CH₃⁸⁺ as a centred triangle: a lower bound from the local energy of a combination of Slater functions

An electron moves around these fixed nuclei, with positions (x, y, z) in bohr:
  1: charge 6 at (0, 0, 0)
  2: charge 1 at (0.2, 0, 0)
  3: charge 1 at (−0.1, 0.173, 0)
  4: charge 1 at (−0.1, −0.173, 0)
E is the ground-state energy. In atomic units, without the constant repulsion between the nuclei, H = −∇²/2 + V, where V is the sum over the nuclei of −(charge)/(distance from the nucleus). Write Δ for ∇².
A variational calculation with many Gaussians gives E ≈ −30.504 (computed). The task is to prove a lower bound without a basis set.

Terms that are alike share a coefficient, and are written as sums:
  Σ is over all the nuclei
  Σ_A is over nucleus 1
  Σ_B is over nuclei 2, 3 and 4
  Σ_K is over the pairs (1, 2), (1, 3) and (1, 4), 0.20 apart
Inside a sum, a is the electron's distance from the first nucleus and b from the second. So |∇a| = 1 and Δa = 2/a, and c = ∇a·∇b is the cosine of the angle between the directions to the two nuclei. Also r² = x² + y² + z².

For a positive function P, which may have cusps but no kink across a surface, the local energy of φ = P is
  W = Hφ/φ = V − ΔP/(2P).
For any state ψ, integration by parts gives ⟨ψ|H − W|ψ⟩ = ∫|∇ψ − ψ∇φ/φ|²/2 ≥ 0, so E ≥ inf W (Barta's inequality). If P is a linear combination of fixed functions, W ≥ a given bound is one linear constraint on the coefficients for each point, so the best bound comes from linear programs, and needs no integrals. Only a few constraints are active. Adding a multiple of f to P changes W at the rate ((V − W)f − Δf/2)/P. The sum of these rates, weighted by the active constraints' Lagrange multipliers, is the rate at which the best bound starts to change, so it gives the coefficient's sign. The exception is an f that outgrows P far away, as a negative coefficient would then make P negative. Limits are for ε → 0⁺. Where W diverges, the constraint is that its leading coefficient is not negative, and the rates are those of that coefficient. The rates use the printed coefficients. Multipliers and optimized values are only computed. The multipliers add up to 1, apart from those where W diverges, and negligible ones are left out. “Proved” means that P > 0 and W ≥ the bound were verified for all configurations by interval arithmetic on boxes, with 1/r as a coordinate far away, and with each pole bounded through its coefficient. Proved bounds are rounded down, and the gaps and their percentages come from the bounds and E as printed.

Far away, W tends to −k²/2 if P falls off as exp(−kr), so the bound can only approach E if k ≤ √(−2E) ≈ 7.81. Start with equal orbitals on all the nuclei, P = Σ(exp(−6.6a)). At a nucleus, W has a pole with coefficient 6.6/P minus the charge. For one nucleus of each kind:
  nucleus 1: P ≈ 1.802, coefficient −2.337
  nucleus 2: P ≈ 1.471, coefficient 3.487
A negative pole leaves W unbounded below, so this gives no bound.

Each new term comes from a scan of simple ones, with exponents and constants sized from the variational calculation. Every candidate in turn is added, with all the coefficients roughly optimized, and is set aside if that fails or makes them very large. One of the rest is picked by how close its bound comes to the computed E, with a penalty for a long formula. The other candidates shown are sampled afterwards, favouring those that gain, but leaving out any that beat it or nearly tie. Pairs of the candidates shown are tried too, though some may be skipped. A pair is kept only if it looks clearly better than those tried that include the term picked and have no tiny coefficient. The search also tries dropping a term that it added earlier. These tries are reported only when they are adopted.

Round 1. About 50 candidates are tried for a term βf, including these:
  f = Σ_A(exp(−6.6a)/(0.5 + a)), Δf = Σ_A((−13.2/(a(0.5 + a)) + 43.56/(0.5 + a) − 2/(a(0.5 + a)²) + 13.2/(0.5 + a)² + 2/(0.5 + a)³) exp(−6.6a)).
  f = Σ_K(ab exp(−3.3a − 3.3b)), Δf = Σ_K((2a/b + 2b/a − 6.6a(2 + c) − 6.6b(2 + c) + 2c + 21.78ab(1 + c)) exp(−3.3a − 3.3b)). It outgrows P far away, so β ≥ 0.
  f = Σ_K(exp(−6.6a)/(0.5 + b)), Δf = Σ_K((−13.2/(a(0.5 + b)) + 43.56/(0.5 + b) − 2/(b(0.5 + b)²) + 13.2c/(0.5 + b)² + 2/(0.5 + b)³) exp(−6.6a)).
  f = Σ_K((a − b)² exp(−3.3a − 3.3b)), Δf = Σ_K((4(a − b)/a − 6.6(a − b)²/a − 4(a − b)/b − 6.6(a − b)²/b + 4(1 − c) + 21.78(1 + c)(a − b)²) exp(−3.3a − 3.3b)).
  f = Σ_K(exp(−6.6a − 3.3b)), Δf = Σ_K((−13.2/a − 6.6/b + 10.89(5 + 4c)) exp(−6.6a − 3.3b)).
With all the coefficients optimized again:
  f | best β | bound
  Σ_A(exp(−6.6a)/(0.5 + a)) | 5.3 | −35.2
  Σ_K(ab exp(−3.3a − 3.3b)) | no bound
  Σ_K(exp(−6.6a)/(0.5 + b)) | 6.4 | −32.8
  Σ_K((a − b)² exp(−3.3a − 3.3b)) | 13 | −57.0
  Σ_K(exp(−6.6a − 3.3b)) | 4.5 | −37.7
Keep Σ_K(exp(−6.6a)/(0.5 + b)), so that P = Σ(exp(−6.6a)) + β Σ_K(exp(−6.6a)/(0.5 + b)).
With β = 6, E ≥ −32.9 is proved, which leaves a gap of 2.4 to the computed E.
At the optimum, the active constraint is:
  (1) (−0.24, 0, 0), 0.22 from nuclei 3 and 4: multiplier 1

Round 2. About 50 candidates are tried for a term γf, including these:
  f = Σ_B(exp(−6.6a)/(0.5 + a)), Δf = Σ_B((−13.2/(a(0.5 + a)) + 43.56/(0.5 + a) − 2/(a(0.5 + a)²) + 13.2/(0.5 + a)² + 2/(0.5 + a)³) exp(−6.6a)).
  f = Σ_K(ab exp(−10a − 10b)), Δf = Σ_K((2a/b + 2b/a − 20a(2 + c) − 20b(2 + c) + 2c + 200ab(1 + c)) exp(−10a − 10b)).
  f = Σ_K(exp(−3.3a − 6.6b)), Δf = Σ_K((−6.6/a − 13.2/b + 10.89(5 + 4c)) exp(−3.3a − 6.6b)).
  f = Σ_K(exp(−6.6b)/(0.2 + a)), Δf = Σ_K((−13.2/(b(0.2 + a)) + 43.56/(0.2 + a) − 2/(a(0.2 + a)²) + 13.2c/(0.2 + a)² + 2/(0.2 + a)³) exp(−6.6b)).
  f = Σ_K(exp(−5.28a − 1.32b)), Δf = Σ_K((−10.56/a − 2.64/b + 1.7424(17 + 8c)) exp(−5.28a − 1.32b)).
  f = Σ_K(exp(−6.6a)/(0.2 + b)), Δf = Σ_K((−13.2/(a(0.2 + b)) + 43.56/(0.2 + b) − 2/(b(0.2 + b)²) + 13.2c/(0.2 + b)² + 2/(0.2 + b)³) exp(−6.6a)).
  f = Σ_A(a exp(−20a)), Δf = Σ_A((2/a − 80 + 400a) exp(−20a)).
The rates are left out, because not all their weighted sums are reliable.
With all the coefficients optimized again:
  f | best γ | bound
  Σ_B(exp(−6.6a)/(0.5 + a)) | −0.33 | −32.44
  Σ_K(ab exp(−10a − 10b)) | no gain (meaning under about 1% of what is left to gain)
  Σ_K(exp(−3.3a − 6.6b)) | −1.3 | −32.47
  Σ_K(exp(−6.6b)/(0.2 + a)) | −0.30 | −32.12
  Σ_K(exp(−5.28a − 1.32b)) | 9.2 | −31.50
  Σ_K(exp(−6.6a)/(0.2 + b)) | −0.91 | −31.86
  Σ_A(a exp(−20a)) | −66 | −32.22
Keep Σ_K(exp(−5.28a − 1.32b)), so that P = Σ(exp(−6.6a)) + β Σ_K(exp(−6.6a)/(0.5 + b)) + γ Σ_K(exp(−5.28a − 1.32b)).
With γ = 9 and β = 7.7, E ≥ −31.53 is proved, which leaves a gap of 1.0.
At the optimum, the active constraints are:
  (1) (0, 0, 0.14), 0.14 from nucleus 1: multiplier 0.9
  (2) (−0.13, 0.22, 0), 0.056 from nucleus 3: multiplier 0.1

Round 3. So far k = 6.6. Try other values in P = Σ(exp(−ka)) + β Σ_K(exp(−ka)/(0.5 + b)) + γ Σ_K(exp(−0.8ka − 0.2kb)), optimizing the coefficients for each:
  k = 5.6: no bound
  k = 6.2: −31.64
  k = 6.6: −31.50
  k = 6.7: −31.45
  k = 7.3: −31.21
  k = 7.8: −31.76
Keep k = 7.3, so that P = Σ(exp(−7.3a)) + β Σ_K(exp(−7.3a)/(0.5 + b)) + γ Σ_K(exp(−5.84a − 1.46b)).
With γ = 18 and β = 1.7, E ≥ −31.22 is proved, which leaves a gap of 0.72.
At the optimum, the active constraints are:
  (1) (−0.22, 0.07, 0), 0.16 from nucleus 3: multiplier 1
  (2) (ε, 0, 0), on nucleus 1: the coefficient of 1/ε in W, multiplier 2.6

Round 4. About 50 candidates are tried for a term δf, including these:
  f = Σ_K(exp(−7.3a)/(0.2 + b)), Δf = Σ_K((−14.6/(a(0.2 + b)) + 53.29/(0.2 + b) − 2/(b(0.2 + b)²) + 14.6c/(0.2 + b)² + 2/(0.2 + b)³) exp(−7.3a)).
  f = Σ_A(a exp(−20a)).
  f = Σ_K(exp(−7.3b)/(0.2 + a)), Δf = Σ_K((−14.6/(b(0.2 + a)) + 53.29/(0.2 + a) − 2/(a(0.2 + a)²) + 14.6c/(0.2 + a)² + 2/(0.2 + a)³) exp(−7.3b)).
  f = exp(−7.3√(0.1 + r²)), Δf = (53.29r²/(0.1 + r²) + 7.3r²/((0.1 + r²)√(0.1 + r²)) − 21.9/√(0.1 + r²)) exp(−7.3√(0.1 + r²)).
With all the coefficients optimized again:
  f | rates at (1), (2) | weighted sum | best δ | bound
  Σ_K(exp(−7.3a)/(0.2 + b)) | −0.80, 0.20 | −0.28 | −0.64 | −31.01
  Σ_A(a exp(−20a)) | −0.011, −0.020 | −0.063 | −4.7 | −31.04
  Σ_K(exp(−7.3b)/(0.2 + a)) | −0.13, −0.071 | −0.31 | −0.21 | −31.13
  exp(−7.3√(0.1 + r²)) | 0.042, −0.012 | 0.011 | 9.0 | −31.16
Keep Σ_K(exp(−7.3a)/(0.2 + b)), so that P = Σ(exp(−7.3a)) + β Σ_K(exp(−7.3a)/(0.5 + b)) + γ Σ_K(exp(−5.84a − 1.46b)) + δ Σ_K(exp(−7.3a)/(0.2 + b)).
With δ = −0.64, γ = 13 and β = 2.5, E ≥ −31.03 is proved, which leaves a gap of 0.53.
At the optimum, the active constraints are:
  (1) (0, 0, 0.17), 0.17 from nucleus 1: multiplier 0.95
  (2) (−0.09, 0.15, 0), 0.025 from nucleus 3: multiplier 0.05
  (3) (ε, 0, 0), on nucleus 1: the coefficient of 1/ε in W, multiplier 1.4

Round 5. About 45 candidates are tried for a term ηf, including these:
  f = Σ_K(exp(−5a − 5b)), Δf = Σ_K((−10/a − 10/b + 50 + 50c) exp(−5a − 5b)).
  f = Σ_A(exp(−20a)), Δf = Σ_A((400 − 40/a) exp(−20a)).
  f = Σ_A(a exp(−20a)).
  f = exp(−10√(0.1 + r²)), Δf = (100r²/(0.1 + r²) + 10r²/((0.1 + r²)√(0.1 + r²)) − 30/√(0.1 + r²)) exp(−10√(0.1 + r²)).
  f = Σ_K(a exp(−7.3b)), Δf = Σ_K((2/a − 14.6a/b + 53.29a − 14.6c) exp(−7.3b)). It outgrows P far away, so η ≥ 0.
With all the coefficients optimized again:
  f | rates at (1), (2), (3) | weighted sum | best η | bound
  Σ_K(exp(−5a − 5b)) | −0.24, 4.3, −0.030 | −0.055 | −0.14 | −31.01
  Σ_A(exp(−20a)) | −0.27, −0.31, 0.38 | 0.26 | 0.17 | −30.99
  Σ_A(a exp(−20a)) | −0.0070, −0.021, −0.027 | −0.046 | −2.8 | −30.95
  exp(−10√(0.1 + r²)) | 0.026, −0.047, −0.0069 | 0.013 | 21 | −30.79
  Σ_K(a exp(−7.3b)) | −0.13, 1.4, −0.019 | −0.080 | no gain
Keep exp(−10√(0.1 + r²)), so that P = Σ(exp(−7.3a)) + β Σ_K(exp(−7.3a)/(0.5 + b)) + γ Σ_K(exp(−5.84a − 1.46b)) + δ Σ_K(exp(−7.3a)/(0.2 + b)) + η exp(−10√(0.1 + r²)).
With η = 21, δ = −0.69, γ = 7 and β = 3.142, E ≥ −30.8 is proved, which leaves a gap of 0.30.
At the optimum, the active constraints are:
  (1) (−0.28, 0, 0), 0.25 from nuclei 3 and 4: multiplier 0.83
  (2) (−0.07, 0.12, 0), 0.061 from nucleus 3: multiplier 0.1
  (3) (0, 0, 0.09), 0.090 from nucleus 1: multiplier 0.07
  (4) (ε, 0, 0), on nucleus 1: the coefficient of 1/ε in W, multiplier 2

Round 6. About 30 candidates are tried for a term ζf, including these:
  f = z² exp(−7.3√(0.1 + r²))/(0.1 + r²), Δf = (2/(0.1 + r²) − 51.1z²/((0.1 + r²)√(0.1 + r²)) − 14z²/(0.1 + r²)² + 53.29r²z²/(0.1 + r²)² + 36.5r²z²/((0.1 + r²)²√(0.1 + r²)) + 8r²z²/(0.1 + r²)³) exp(−7.3√(0.1 + r²)).
  f = Σ_K((a + b)² exp(−3.65a − 3.65b)), Δf = Σ_K((4(a + b)/a − 7.3(a + b)²/a + 4(a + b)/b − 7.3(a + b)²/b + 4(1 + c) − 29.2(1 + c)(a + b) + 26.645(1 + c)(a + b)²) exp(−3.65a − 3.65b)). It outgrows P far away, so ζ ≥ 0.
  f = Σ_B(a² exp(−7.3a)), Δf = Σ_B((6 − 43.8a + 53.29a²) exp(−7.3a)). It outgrows P far away, so ζ ≥ 0.
  f = Σ_K((a − b) exp(−7.3a)), Δf = Σ_K((2/a − 14.6(a − b)/a − 2/b + 14.6(c − 1) + 53.29(a − b)) exp(−7.3a)).
With all the coefficients optimized again:
  f | rates at (1), (2), (3), (4) | weighted sum | best ζ | bound
  z² exp(−7.3√(0.1 + r²))/(0.1 + r²) | −0.059, −0.057, −0.018, 0 | −0.056 | −0.28 | −30.772
  Σ_K((a + b)² exp(−3.65a − 3.65b)) | 0.28, −0.49, −0.46, −0.027 | 0.097 | 0.35 | −30.772
  Σ_B(a² exp(−7.3a)) | 0.065, −0.14, −0.074, −0.0063 | 0.022 | 2.0 | −30.767
  Σ_K((a − b) exp(−7.3a)) | 0.11, 0.66, −0.30, −0.14 | −0.14 | −0.93 | −30.720
Keep Σ_K((a − b) exp(−7.3a)), so that P = Σ(exp(−7.3a)) + β Σ_K(exp(−7.3a)/(0.5 + b)) + γ Σ_K(exp(−5.84a − 1.46b)) + δ Σ_K(exp(−7.3a)/(0.2 + b)) + η exp(−10√(0.1 + r²)) + ζ Σ_K((a − b) exp(−7.3a)).
With ζ = −0.9, η = 30, δ = −0.52, γ = 9.5 and β = 2.86, E ≥ −30.73 is proved, which leaves a gap of 0.23.

In all, P = Σ(exp(−7.3a)) + 2.86 Σ_K(exp(−7.3a)/(0.5 + b)) + 9.5 Σ_K(exp(−5.84a − 1.46b)) − 0.52 Σ_K(exp(−7.3a)/(0.2 + b)) + 30 exp(−10√(0.1 + r²)) − 0.9 Σ_K((a − b) exp(−7.3a))
gives E ≥ −30.73. The gap is 0.74% of the binding energy, −E.